⁷⁵Ni in the p3/2–f5/2–p1/2–g9/2 shell model with a contact force, spin 5/2

⁷⁵Ni is modelled as 19 neutrons outside an inert ⁵⁶Ni core, in the finite basis of the orbits 1p3/2, 0f5/2, 1p1/2 and 0g9/2 at ε = 0, 0.8, 1.1 and 3.5 MeV. They interact only through the contact force −C b³ δ(r₁ − r₂), for oscillator orbitals of length b, with C = 80 MeV. Bound E, the lowest of the 26 levels with spin I = 5/2 and either parity.

Bounds are rounded outwards (lower ones down, upper ones up). Gaps come from the printed numbers, and each set of other percentages is rounded to sum to 100%, counting any unlisted rest.

Some diagonal elements of the interaction V, in MeV:
f5/2–f5/2, J = 0, 2, 4: −2.92, −0.67, −0.28
f5/2–p1/2, J = 2, 3: −0.66, 0
f5/2–g9/2, J = 2…7: 0, −0.21, 0, −0.45, 0, −1.19
p1/2–p1/2, J = 0: −1.44
p1/2–g9/2, J = 4, 5: 0, −0.46
g9/2–g9/2, J = 0, 2, 4, 6, 8: −3.83, −0.93, −0.48, −0.29, −0.15
Between J = 0 pairs in p3/2, f5/2, p1/2, g9/2, V ≈ [−2.88, −1.34, −2.04, −1.61; −1.34, −2.92, −0.95, −3.14; −2.04, −0.95, −1.44, −1.14; −1.61, −3.14, −1.14, −3.83].

Average over all determinants of (p3/2)⁴ (f5/2)⁶ (p1/2)² (g9/2)⁷. Pair counts times means of the unrounded V are 6·(−0.960) for p3/2–p3/2, 24·(−0.274) for p3/2–f5/2, 8·(−0.720) for p3/2–p1/2, 28·(−0.255) for p3/2–g9/2, 15·(−0.584) for f5/2–f5/2, 12·(−0.274) for f5/2–p1/2, 42·(−0.405) for f5/2–g9/2, 1·(−1.441) for p1/2–p1/2, 14·(−0.255) for p1/2–g9/2 and 21·(−0.425) for g9/2–g9/2. With Σε = 31.5, this centroid, taken without regard to spin, is −36.73.

H is the sum over 171 pairs of V + (ε₁ + ε₂)/18, whose lowest eigenvalues are at least −8.040 (J = 0⁺), −2.535 (J = 0⁺), −2.518 (J = 2⁺), −1.142 (J = 2⁺) and −1.013 (J = 4⁺). So E ≥ 171·(−8.040) ≥ −1374.84. By Sasaki's bound one pair state holds at most (19 − 1)/2 = 9 pairs, so filling the multiplets gives E ≥ 9·(−8.040) + 9·(−2.535) + 45·(−2.518) + 45·(−1.142) + 63·(−1.013) ≥ −323.70.

Minimizing ⟨H⟩ over two-body density matrices that obey necessary conditions gives a lower bound. Coupled to good angular momentum, the matrix has 65 entries, with ⟨I²⟩ = 35/4 (which fixes the spin only on average). D, Q and G require ⟨O†O⟩ ≥ 0 for O = aa, a†a† and a†a, and T1 and T2 require ⟨O†O + OO†⟩ ≥ 0 for a†a†a† and a†a†a, in blocks labelled by the rank and parity of O. Where a row's optimum clearly violates a block not yet imposed, one is named.
conditions | blocks, largest size | E ≥ | gap | violated eigenvalue | time
D | 13, 6 | −871.85 | 10133% | G(1⁺): −30 | 20 ms
DQ | 26, 6 | −49.07 | 136% | G(3⁺): −0.11 | 30 ms
DG | 29, 9 | −44.06 | 75% | Q(0⁺): −0.33 | 50 ms
DQG | 42, 9 | −43.55 | 69% | T2(5/2⁺): −0.013 | 60 ms
+T1 | 63, 16 | −43.55 | 69% | T2(5/2⁺): −0.013 | 0.1 s
+T2 | 88, 50 | −43.31 | 66% | – | 0.8 s
From above, diagonalization in the better parity sector (64 states, 30 ms) gives −37.87. So −43.31 ≤ E ≤ −37.87 MeV, with the lower bound from the +T2 row, whose own certificate isn't printed. Gaps to that upper bound are shares of 8.23 MeV, the depth of V's lowest eigenvalue.

In the trial state, the DQG certificate's squares make up its gap of 5.68 MeV (G 97%, Q 3%). Of its 16 G blocks, these matter most. Listed, from unrounded values, are the lowest eigenvalue at the DQ optimum, the MeV lost if the block is dropped, its squares' value in the trial state, and the main transitions in its leading square.
block | eigenvalue | loss | value | transitions
(1⁺) | −0.10 | 0.18 | 1.26 | 40% p1/2→p3/2, 29% p3/2→p1/2, 12% p3/2→p3/2
(3⁺) | −0.11 | 0.18 | 0.90 | 64% p3/2→p3/2, 20% g9/2→g9/2, 9% f5/2→p1/2
(2⁻) | −0.06 | 0.13 | 1.25 | 82% g9/2→f5/2, 18% f5/2→g9/2
(4⁻) | −0.07 | 0.029 | 0.81 | 42% g9/2→f5/2, 30% g9/2→p1/2, 12% g9/2→p3/2
(5⁺) | −0.08 | 0.023 | 0.02 | 99% g9/2→g9/2
(3⁻) | −0.06 | 0.018 | 0.51 | 46% g9/2→f5/2, 38% g9/2→p3/2, 11% f5/2→g9/2
(5⁻) | −0.07 | 0.0061 | 0.38 | 73% g9/2→f5/2, 17% f5/2→g9/2, 7% g9/2→p1/2

The orbits' occupations (uncertified), and the number of pairs in the fullest J = 0 state:
optimum | p3/2 | f5/2 | p1/2 | g9/2 | pairs
DQ | 3.70 | 5.50 | 1.79 | 8.01 | 2.83
DQG | 3.87 | 5.64 | 1.91 | 7.57 | 1.97
+T1 | 3.87 | 5.64 | 1.91 | 7.57 | 1.97
+T2 | 3.88 | 5.64 | 1.92 | 7.56 | 1.93
diagonalization | 3.93 | 4.86 | 1.95 | 8.26 | 1.65

The lowest level of each of these spins, with the same H, has these two lower bounds and upper bound:
I | DQG | +T2 | E ≤
1/2 | −43.77 | −43.73 | −38.16
3/2 | −43.69 | −43.58 | −37.11
5/2 | −43.55 | −43.31 | −37.87
7/2 | −43.35 | −42.91 | −37.59
9/2 | −43.07 | −42.40 | −40.86
11/2 | −42.56 | −41.75 | −36.90
13/2 | −41.87 | −40.96 | −36.99
These figures can't order I = 1/2, 3/2, 5/2, 7/2, 11/2 or 13/2 against I = 9/2.